Twelve spin-½ electrons on Haldane's sphere at 2l = 9 with V₀ and V₁ repulsion, total spin 0

N = 12 spin-½ electrons share the 10 orbitals of one Landau level on a sphere, a finite shell with l = 9/2. That is one flux quantum above the value 2l = (3/4) N − 1 of the singlet ν = 4/3 state. With n_m the number of pairs of angular momentum 2l − m (spin triplets for odd m, singlets otherwise), and Haldane's pseudopotentials V_m as coefficients,
H = n₀ + n₁.
Bound the lowest energy E with total spin S = 0.

After allowing for any numerical error, bounds are rounded outwards (lower ones down, upper ones up), and the certificate's constant down. Gaps come from the printed numbers.

The 10 numbers n_m ≥ 0 sum to 66, of which S(S + 1)/2 + 3N(N − 2)/8 = 45 are triplets. Spread evenly over the pair states they give 24.25, the mean energy of all 13,860 states with S = S_z = 0. The best S = 0 vector in 2,592 occupation states (0.2 s) gives E ≤ 18.80. Gaps to the upper bound are given as shares of the 5.45 gained below that mean.

Minimizing ⟨H⟩ over mean n_m, under conditions that every state obeys, bounds E from below. The rank-k density multipole has the square G_k = 12 + 2 Σ R_k(m) n_m ≥ 0, where the 6j symbol in R_k(m) = 10(−1)^m{9/2 9/2 9−m; 9/2 9/2 k} makes it a polynomial in x = (9 − m)(10 − m)/49.5 − 1: R₁ = x, R₂ = (99 x² + 2 x − 33)/64. The spin density gives G′_k = 36 + 2 (Σ_triplet − 3 Σ_singlet) R_k n_m ≥ 0. The eight holes form h_m = n_m − (1/5) w_m ≥ 0 pairs in a channel of w_m states, so n₀ ≥ 19/5, n₁ ≥ 51/5, n₂ ≥ 3 and so on.
The G_k with k ≤ 1 leave the bound at the trivial 0.
With G₁ and G₂ alone, the minimum 10.12 has n₀ ≈ 10.13, n₂ ≈ 10.87, n₃ ≈ 34.52 and n₉ = 954/91, where R₂ ≈ 0.545, −0.485, −0.485, 1.000 and G₁ = G₂ = 0.
With G₁, …, G₅ alone, the minimum 10.32 has n₀ ≈ 10.32, n₂ ≈ 10.68, n₃ ≈ 33.91, n₇ ≈ 3.18 and n₉ ≈ 7.92, where R₅ ≈ 0.042, 0.438, −0.121, 0.288, −1.000 and G₁ = G₂ = G₅ = 0.
With G₁, …, G₈ alone, the minimum 12.84 has n₀ ≈ 9.99, n₁ ≈ 2.85, n₂ ≈ 11.01, n₃ ≈ 24.25, n₅ ≈ 9.33, n₇ ≈ 7.30 and n₉ ≈ 1.27, where R₈ ≈ 0.0002, −0.003, 0.021, −0.087, −0.434, −0.182, 1.000 and G₁ = G₂ = G₆ = G₇ = G₈ = 0.
With G₁, …, G₉ alone, the minimum 13.20 has n₀ ≈ 9.58, n₁ ≈ 3.62, n₂ ≈ 10.88, n₃ ≈ 24.20, n₅ ≈ 8.92, n₇ ≈ 6.99, n₈ ≈ 0.542 and n₉ ≈ 1.28, where R₉ ≈ 1×10⁻⁵, −0.0002, 0.002, −0.010, −0.126, −0.545, 0.818, −1.000 and G₁ = G₂ = G₆ = G₇ = G₈ = G₉ = 0.
Each row gives the bound, and the multipole that its minimum violates most (relative to its constant term), both from unrounded n_m.
conditions | E ≥ | gap | worst multipole | time
G_k, k ≤ 1 | 0.00 | 345% | G₂ = −51 | <1 ms
G_k, k ≤ 2 | 10.12 | 159% | G₇ = −27 | <1 ms
G_k, k ≤ 3 | 10.12 | 159% | G₇ = −27 | <1 ms
G_k, k ≤ 4 | 10.12 | 159% | G₇ = −27 | <1 ms
G_k, k ≤ 5 | 10.32 | 156% | G′₁ = −55 | 1 ms
G_k, k ≤ 6 | 10.32 | 156% | G′₁ = −55 | 1 ms
G_k, k ≤ 8 | 12.84 | 109% | G′₁ = −53 | 2 ms
G_k, k ≤ 9 | 13.20 | 103% | G′₁ = −46 | 2 ms
all G_k, G′_k | 16.11 | 49% | all ≥ 0 | 4 ms
+ holes | 16.65 | 39% | all ≥ 0 | 5 ms

A rounded certificate for the full linear program subtracts
0.4158 G₁ + 0.2659 G₂ + 0.0262 G₇ + 0.0276 G′₁ + 0.2875 h₁ + 0.2276 h₄ + 0.1266 h₅ + 0.168 h₆ + 0.2424 (triplets − 45)
from H, leaving the constant 5.7716 and pair energies ≥ 0.1648. So E ≥ 66·0.1648 + 5.7716 ≥ 16.64. The best trial state's excess of 2.16 over that sits, by unrounded values, in G₂ (33%), h₄ (19%), h₁ (17%), h₅ (16%), G′₁ (6%) and h₆ (6%), with the other 3% in smaller terms. The unrounded certificate, which isn't printed, proves the stronger 16.65.

For cubic O, O†O + OO† has no three-body part, so it constrains the n_m too. Its positivity for O = a†a†a† (T1: 22 blocks up to 3×3, 30 ms) gives 17.09 (gap 31%). Adding O = a†a†a (T2: 27 blocks up to 10×10, 0.1 s) gives 18.27 (gap 9.7%). In all, 18.27 ≤ E ≤ 18.80, with the lower bound from the run with T2, whose own certificate isn't printed.

The mean n_m at each optimum, and the structure factor from all the unrounded n_m (uncertified):
m | x | spread evenly | linear program | + T1, T2 | best trial
0 | 0.82 | 7.25 | 6.46 | 7.03 | 7.36
1 | 0.45 | 17.00 | 10.20 | 11.25 | 11.44
2 | 0.13 | 5.73 | 9.30 | 7.13 | 6.20
3 | −0.15 | 13.00 | 21.62 | 19.37 | 18.96
4 | −0.39 | 4.20 | 2.20 | 3.51 | 4.00
5 | −0.60 | 9.00 | 5.40 | 7.71 | 8.15
6 | −0.76 | 2.67 | 1.40 | 1.84 | 2.14
7 | −0.88 | 5.00 | 5.26 | 5.10 | 4.88
8 | −0.96 | 1.15 | 1.64 | 1.49 | 1.30
9 | −1.00 | 1.00 | 2.52 | 1.58 | 1.57
G_k/12 for k = 1, …, 9, linear program: 0, 0, 0.37, 2.30, 0.59, 0.16, 0, 0.66, 0.26.
+ T1, T2: 0.00, 0.15, 0.78, 1.64, 0.55, 0.21, 0.19, 0.46, 0.40.
Best trial: 0.00, 0.22, 0.92, 1.49, 0.48, 0.23, 0.17, 0.50, 0.40.

The same conditions, spin by spin:
S | E ≥ | E ≤
0 | 18.27 | 18.80
1 | 18.70 | 19.80
2 | 19.60 | 20.69
3 | 20.95 | 22.30
4 | 22.93 | 24.21
The ground state must have S = 0 or 1. A Zeeman term −B S_z forces S = 4 when B > 3.26, and can't when 0 ≤ B < 1.12.